Diffusion coefficient of a generalized exclusion process with up to 2 particles a site

Each site of an infinite chain holds 0 to 2 particles. Strings of adjacent sites change at these rates:
10 ⇌ 01: 4 both ways
11 ⇌ 02: 4 forward, 2 back
20 ⇌ 11: 2 forward, 4 back
21 ⇌ 12: 4 both ways
In equilibrium the sites are independent, and 0, 1, 2 have probabilities 1/4, 1/4, 1/2. Particles are conserved, so there is no gap: if nothing else is conserved, hydrodynamics predicts that a wave of small wave number k relaxes at the rate Dk². Bound the Green–Kubo coefficient D.

Bounds are rounded outwards (lower ones down, upper ones up). Percentages come from the printed bounds, and the one after “at least” is rounded down.

The density is 5/4, and the particle number's variance per site is χ = 11/16. By the Varadhan–Spohn formula, Dχ is the infimum of ΣPc(d + δG)². The sum is over the forward moves, of probability P, rate c and particle displacement d, and δG is the change in any weighted count G of local patterns. G = 0 gives Dχ ≤ (1/16)(4) + (1/16)(4) + (1/8)(2) + (1/8)(4) = 5/4, so D ≤ 20/11.

Upper bounds. Let N count a pattern, with * for any site. Scaling one count optimally removes b²/A, where b = ΣPc·d·δG and A = ΣPc·δG². For G = N(12) − N(21), the flux Pc splits by (d, δG) as (1, −1): 3/16, (1, 0): 19/32, (1, 1): 3/8, (1, 2): 3/32. The distinct gains from a pattern of up to 3 sites that contains no 0, alone or less its mirror image:
G | b | A | D ≤
N(12) | 3/16 | 5/8 | 1.737
N(112) | 3/64 | 121/256 | 1.812
N(122) | 3/32 | 23/64 | 1.783
N(12) − N(21) | 3/8 | 15/16 | 1.600
N(112) − N(211) | 3/32 | 93/256 | 1.783
N(122) − N(221) | 3/16 | 33/64 | 1.720
Together, N(12) − N(21) and N(122) − N(221) have A = [[60,22], [22,33]]/64 and b = (3/8, 3/16). The weights −A⁻¹b = (−6/17, −24/187) remove b·A⁻¹b, and give D ≤ 1.591.

Lower bounds. Take other reversible rates a, of either sign, on the same moves, such that forward minus backward rates in a window equal h(window less its last site) − h(window less its first). Then ΣPa·δG = 0 for every G, and Cauchy–Schwarz gives Dχ ≥ (ΣPad)²/Σ(Pa²/c).
With each rule padded to 2 sites, take a = 1 for 10→01, 14 for 11→02, 7 for 20→11, 6 for 21→12. Then h = [1] + 7[2], where brackets test a pattern. So Dχ ≥ (41/16)²/(465/64), and D ≥ 1.314.
With each rule padded to 4 sites, take a = 4 for 0100→0010, 10 for 0101→0011, 3 for 0102→0012, 10 for 1100→1010, 16 for 1101→1011, 9 for 1102→1012, 3 for 2100→2010, 9 for 2101→2011, 2 for 2102→2012, 14 for 0110→0020, 16 for 0111→0021, 20 for 0112→0022, 12 for 1110→1020, 14 for 1111→1021, 18 for 1112→1022, 8 for 2110→2020, 10 for 2111→2021, 14 for 2112→2022, 7 for 0200→0110, 6 for 0201→0111, 4 for 0202→0112, 8 for 1200→1110, 7 for 1201→1111, 5 for 1202→1112, 10 for 2200→2110, 9 for 2201→2111, 7 for 2202→2112, 5 for 0210→0120, 10 for 0211→0121, 7 for 0212→0122, 10 for 1210→1120, 15 for 1211→1121, 12 for 1212→1122, 7 for 2210→2120, 12 for 2211→2121, 9 for 2212→2122. Then h = 4[*1*] + 6[*11] − [*12] + 7[*2*] + [*21] + 3[*22] − 6[1*1] + [1*2] + 6[11*] − 4[111] − 12[112] + [12*] + 10[121] − 2[122] + [2*1] + 3[2*2] − [21*] − 12[211] − 4[212] + 3[22*] − 2[221] − 6[222]. So Dχ ≥ (53/16)²/(2661/256), and D ≥ 1.535.

Optimizing over all patterns, or all such rates, within a window:
sites | independent choices of a | D ≥ | D ≤ | seconds
2 | 2 | 1.314 | 1.600 | <0.01
3 | 2 | 1.314 | 1.585 | 0.01
4 | 8 | 1.536 | 1.583 | 0.1
5 | 16 | 1.543 | 1.5818 | 1
6 | 54 | 1.5717 | – | 0.6

So 1.5717 ≤ D ≤ 1.5818, a width of 0.64% of the upper bound. The uncorrelated estimate G = 0 is too high by at least 14%. With the same rates at other densities (a on 5 sites, G on 4):
density | bound from G = 0 | D ≥ | D ≤
13/92 | 2.607 | 2.537 | 2.544
1/2 | 1.943 | 1.722 | 1.750
39/22 | 2.326 | 2.210 | 2.223
333/172 | 3.081 | 3.056 | 3.059